Certified bond orders and spin correlations of 1,4-naphthoquinodimethane in the Hubbard model

The molecule is C₁₂H₁₀, with the SMILES C=C1C=CC(=C)C2=CC=CC=C12. Its 12 carbons, numbered in that order, have one π orbital each, and the 13 bonds are 1–2–3–4–5–6, 7–8–9–10–11–12, 2–12, 5–7 and 7–12. The Hamiltonian is H = −t Σ hᵢⱼ + U Σ nᵢ↑nᵢ↓, where hᵢⱼ = Σσ (c†ᵢσ cⱼσ + h.c.) hops along a bond. Here t = 1 and U = 1, so energies are in units of t.

Consider the lowest state of this finite lattice model with 12 π electrons and total spin S = Sᶻ = 0, or the equal mixture if there are several. We bound its expectation values of 11 local operators X, such as h₃₄, n₁↑n₁↓ and S₃·S₄. A bond's order is ⟨hᵢⱼ⟩/2.

Bounds are rounded outwards (lower ones down, upper ones up). Ratios and percentages come from the printed numbers.

The Hückel levels are ±2.393, ±1.698, ±1.587, ±1, ±0.863 and ±0.359, so 12 free electrons close a shell below a gap of 0.718. Atom by atom, the frontier orbitals are (0.55, 0.20, −0.31, −0.31, 0.20, 0.55, −0.17, −0.09, 0.14, 0.14, −0.09, −0.17) at −0.359 and (0.55, −0.20, −0.31, 0.31, 0.20, −0.55, 0.17, −0.09, −0.14, 0.14, 0.09, −0.17) at 0.359. A Lanczos vector of spin 0 over 853,776 determinants shows that the lowest singlet has ⟨H⟩ ≤ −13.0292, against −12.7998 for the best determinant found, a correlation energy of 0.2294. So that singlet's ⟨X⟩ lies between the least and greatest values over all moments that obey its ceiling on ⟨H⟩, make ⟨A†B⟩ a positive semidefinite matrix, and have ⟨A†Z⟩ = 0 for Z = Σnᵢ − 12 and the total Sᶻ and S⁺. They are also invariant under spin rotations, particle–hole conjugation and the symmetry (1↔6, 2↔5, 3↔4, 7↔12, 8↔11, 9↔10). A and B run over 1, cᵢσ, nᵢ, nᵢ↑nᵢ↓, cᵢ↑cᵢ↓ and the spins Sᵢ and the families below, together with adjoints, spin-rotated images and i ↔ j.

level | added | moments | ⟨H⟩ ≥ | room under the ceiling | room/correlation energy | seconds for all X
1 | nᵢ↓cᵢ↑ on the 12 atoms | 222 | −13.1910 | 0.1618 | 71% | 2.6
2 | Sᶻᵢcⱼ↑ + S⁻ᵢcⱼ↓ on the 13 bonds | 426 | −13.1040 | 0.0748 | 33% | 5.2
3 | Sᶻᵢcₖ↑ + S⁻ᵢcₖ↓ on the 18 pairs i, k two bonds apart; c†ᵢσ cⱼσ′ and cᵢσ cⱼσ′ on the 13 bonds; nᵢcⱼ↑ on the 13 bonds | 1688 | −13.0636 | 0.0344 | 15% | 120
4 | stationarity conditions, ⟨[H, A†B]⟩ = 0, true of any eigenstate, for A and B of the form cᵢ↑ or nᵢ↓cᵢ↑ | 1726 | −13.0634 | 0.0342 | 15% | 130

Each end of each interval on ⟨X⟩ has its own verified certificate.

X | free electrons | level 1 | level 2 | level 3 | level 4 | symmetry-averaged trial state
h₁₂ | 1.579 | [1.11, 1.75] | [1.26, 1.70] | [1.361, 1.651] | [1.431, 1.583] | 1.538
h₂₃ | 0.909 | [0.56, 1.29] | [0.67, 1.18] | [0.739, 1.080] | [0.852, 0.977] | 0.903
h₂,₁₂ | 0.786 | [0.46, 1.14] | [0.56, 1.03] | [0.635, 0.948] | [0.743, 0.842] | 0.782
h₃₄ | 1.621 | [1.06, 1.83] | [1.27, 1.77] | [1.406, 1.721] | [1.482, 1.634] | 1.586
h₇₈ | 1.234 | [0.82, 1.52] | [0.95, 1.44] | [1.048, 1.368] | [1.159, 1.258] | 1.218
h₃₄ − h₂,₁₂ | 0.835 | [0.19, 1.18] | [0.41, 1.07] | [0.570, 0.991] | [0.679, 0.864] | 0.804
n₁↑n₁↓ | 0.250 | [0.061, 0.260] | [0.113, 0.233] | [0.140, 0.221] | [0.152, 0.210] | 0.188
n₇↑n₇↓ | 0.250 | [0.131, 0.290] | [0.170, 0.262] | [0.189, 0.249] | [0.202, 0.242] | 0.223
S₁·S₃ | 0.000 | [−0.59, 0.59] | [−0.36, 0.52] | [−0.036, 0.067] | [−0.035, 0.066] | 0.023
S₂·S₁₂ | −0.058 | [−0.52, 0.52] | [−0.167, −0.002] | [−0.121, −0.025] | [−0.113, −0.033] | −0.067
S₃·S₄ | −0.246 | [−0.60, 0.60] | [−0.43, −0.18] | [−0.383, −0.222] | [−0.340, −0.257] | −0.302

Level 1 proves that bond 3–4 has a higher order than 2–12. Level 2 proves that the interaction lowers ⟨n₁↑n₁↓⟩. Level 3 proves that the interaction lowers ⟨n₇↑n₇↓⟩. Level 4 proves that the interaction lowers ⟨S₃·S₄⟩. No level proves that the spins on atoms 1 and 3 are ferromagnetically correlated, as in the trial state. Subtracting level 4's intervals of h₃₄ and h₂,₁₂ would give [0.640, 0.891], 1.36 times as wide as bounding the difference itself. Stationarity narrows the intervals by 2% for S₁·S₃ up to 69% for h₇₈.

A worse trial state raises the ceiling. At level 3 the interval for h₂,₁₂ then grows like this:

ceiling raised by | room | interval | width/√room
0 | 0.0344 | [0.635, 0.948] | 1.7
0.03 | 0.0644 | [0.575, 1.004] | 1.7
0.1 | 0.1344 | [0.477, 1.094] | 1.7
0.5 | 0.5344 | [0.154, 1.369] | 1.7

From the first row to the third, the width goes as the room to the power 0.50, near the ½ expected if the least energy at fixed ⟨X⟩ is quadratic in ⟨X⟩.